A ground-state bootstrap for a spin-½ chain with XXX, XZ, ZX and X terms

Each site n ∈ ℤ has a spin ½, with Pauli matrices Xₙ, Yₙ, Zₙ, and

H = Σₙ [−XₙXₙ₊₁Xₙ₊₂ − 0.5 (XₙZₙ₊₁ + ZₙXₙ₊₁) + 0.5 Xₙ].

Without a trial state, bound ⟨Zₙ⟩ and the energy per site, e, in every translation-invariant ground state.

Bounds are rounded outwards (lower ones down, upper ones up). Widths and percentages come from the printed bounds.

A ground state is stationary and no local operator A can lower its energy, so ⟨[H, A]⟩ = 0 and ⟨A†[H, A]⟩ ≥ 0. Here

[H, Xₙ] = 2i(−0.5Xₙ₋₁Yₙ − 0.5YₙXₙ₊₁),
[H, Yₙ] = 2i(0.5Zₙ + 0.5Xₙ₋₁Xₙ − 0.5Zₙ₋₁Zₙ + 0.5XₙXₙ₊₁ − 0.5ZₙZₙ₊₁ − Xₙ₋₂Xₙ₋₁Zₙ − Xₙ₋₁ZₙXₙ₊₁ − ZₙXₙ₊₁Xₙ₊₂),
[H, Zₙ] = 2i(−0.5Yₙ + 0.5Zₙ₋₁Yₙ + 0.5YₙZₙ₊₁ + Xₙ₋₂Xₙ₋₁Yₙ + Xₙ₋₁YₙXₙ₊₁ + YₙXₙ₊₁Xₙ₊₂).

A semidefinite program over locally translation-invariant density matrices on four spins gives only ⟨Zₙ⟩ ≥ −1. Each line adds one equation, or the real part of one inequality, rescaled and with its strings translated to the origin. It was picked for its gain and brevity, from up to 12 violated ones tried at that step. Its value at the previous optimum and the program's new bound follow.
- A = Y₁Z₂: ⟨Z₁ + Y₁Y₂ − Z₁Z₂ − X₁X₂Z₃ − Y₁Y₂Z₃ + Z₁Z₂Z₃ + 2X₁X₂Z₃Z₄ − 2Y₁Y₂X₃X₄⟩ = 0 (was −3.00), and now ⟨Zₙ⟩ ≥ −0.747.
- A = X₁Y₂X₃: ⟨2Z₁ − 2X₁X₂ − X₁Z₂X₃ + 2X₁Z₂X₄ + 2X₁Z₃X₄ + 2X₁Y₂Y₃X₄⟩ = 0 (was −2.98), and now ⟨Zₙ⟩ ≥ −0.697.
- A = Y₁Z₂ − iZ₁Z₂: ⟨4X₁ − 4Z₁ − 2X₁X₂ − 5X₁Z₂ − 3Z₁X₂ − 8X₁X₂X₃ − 2X₁X₂Z₃ − 4X₁X₂X₃X₄⟩ ≤ −2 (was 2.81), and now ⟨Zₙ⟩ ≥ −0.643.
- A = X₁ + X₂ + X₁X₂: ⟨Z₁ + X₁Z₂ + Z₁X₂ + X₁Z₂X₃⟩ ≥ 0 (was −0.27), and now ⟨Zₙ⟩ ≥ −0.612.

Starting afresh from ⟨Zₙ⟩ ≤ 1:
- A = Y₁ + Y₂ − 2iX₁X₂: ⟨X₁ − 7X₁Z₂ + 4Y₁Y₂ − 7Z₁X₂ + 4X₁X₃ − 6X₁X₂X₃ + 2X₁Z₂Z₃ + 2Z₁Z₂X₃⟩ ≤ −4 (was 0.00), and now ⟨Zₙ⟩ ≤ 0.883.
- A = X₁Y₂X₃: ⟨2Z₁ − 2X₁X₂ − X₁Z₂X₃ + 2X₁Z₂X₄ + 2X₁Z₃X₄ + 2X₁Y₂Y₃X₄⟩ = 0 (was 1.95), and now ⟨Zₙ⟩ ≤ 0.792.
- A = Y₁: ⟨Z₁ + 2X₁X₂ − 2Z₁Z₂ − 2X₁X₂Z₃ − 2X₁Z₂X₃ − 2Z₁X₂X₃⟩ = 0 (was −0.99), and now ⟨Zₙ⟩ ≤ 0.683.
- A = Z₁Y₂: ⟨Z₁ + Y₁Y₂ − Z₁Z₂ − Z₁X₂X₃ − Z₁Y₂Y₃ + Z₁Z₂Z₃ − 2X₁X₂Y₃Y₄ + 2Z₁Z₂X₃X₄⟩ = 0 (was 0.36), and now ⟨Zₙ⟩ ≤ 0.675.

Starting afresh from e ≤ 1.261:
- A = 2Y₂ + iZ₁Z₂: ⟨3X₁ − 2Z₁ − 5X₁Z₂ + 2Y₁Y₂ − 5Z₁X₂ + 2Z₁Z₃ − 14X₁X₂X₃ + 4Z₁X₃X₄⟩ ≤ −2 (was 16.77), and now e ≤ 0.295.
- A = 2X₂ + X₁X₂ + 2iX₁Y₂: ⟨6X₁ − 2Z₁ − 9X₁Z₂ − 5Z₁X₂ + 4X₁X₃ − 12X₁X₂X₃ − 2X₁Z₂X₃ + 2X₁Z₂Z₃⟩ ≤ −4 (was 7.71), and now e ≤ 0.061.
- A = Y₁X₂ − 2iZ₁X₂: ⟨5X₁ − 4Z₁ − 16X₁X₂ − X₁Z₂ − 11Z₁X₂ − 8X₁X₃ − 30X₁X₂X₃ − 4X₁Z₂X₃⟩ ≤ −4 (was 11.54), and now e ≤ −0.039.

The state may be averaged over complex conjugation and over the Pauli strings that commute with H, which settles many equations. With the remaining ones that fit the window (for single strings A within it), and the inequalities of all A on k adjacent spins, the bounds are as follows. Widths are those of e, relative to the estimate |e| ≈ 1.2386 from the trial state below.

spins | k | equations | ⟨Zₙ⟩ | e | width / |e| | time
3 | 1 | 1 | −0.857 to 0.954 | −1.348 to 0.001 | 109% | 0.05 s
4 | 2 | 6 | −0.512 to 0.540 | −1.261 to −0.329 | 75% | 0.1 s
5 | 3 | 28 | −0.440 to 0.423 | −1.2516 to −0.550 | 57% | 1 s
6 | 3 | 120 | −0.400 to 0.363 | −1.2516 to −0.624 | 51% | 28 s

A matrix-product state of bond dimension 16 has ⟨Zₙ⟩ = −0.1565 and proves e ≤ −1.2386. On five spins:

conditions | ⟨Zₙ⟩
equations only | −0.669 to 0.662
equations, k = 1 | −0.602 to 0.653
equations, k = 2 | −0.457 to 0.464
equations, k = 3 | −0.440 to 0.423
e ≤ −1.2386 only | −0.333 to −0.085
equations, k = 3, e ≤ −1.2386 | −0.262 to −0.147

The interval from commutators, of width 0.863, is 3.5 times wider than the one from the trial energy, of width 0.248. On five spins positivity alone gives e ≥ −1.2520, and commutators raise that to −1.2516, closing about 3% of its gap to −1.2386. Without a trial state, the best bounds are −0.400 ≤ ⟨Zₙ⟩ ≤ 0.363 and −1.2516 ≤ e ≤ −0.624. They come from the first table's row for six spins. The programs' certificates are not printed.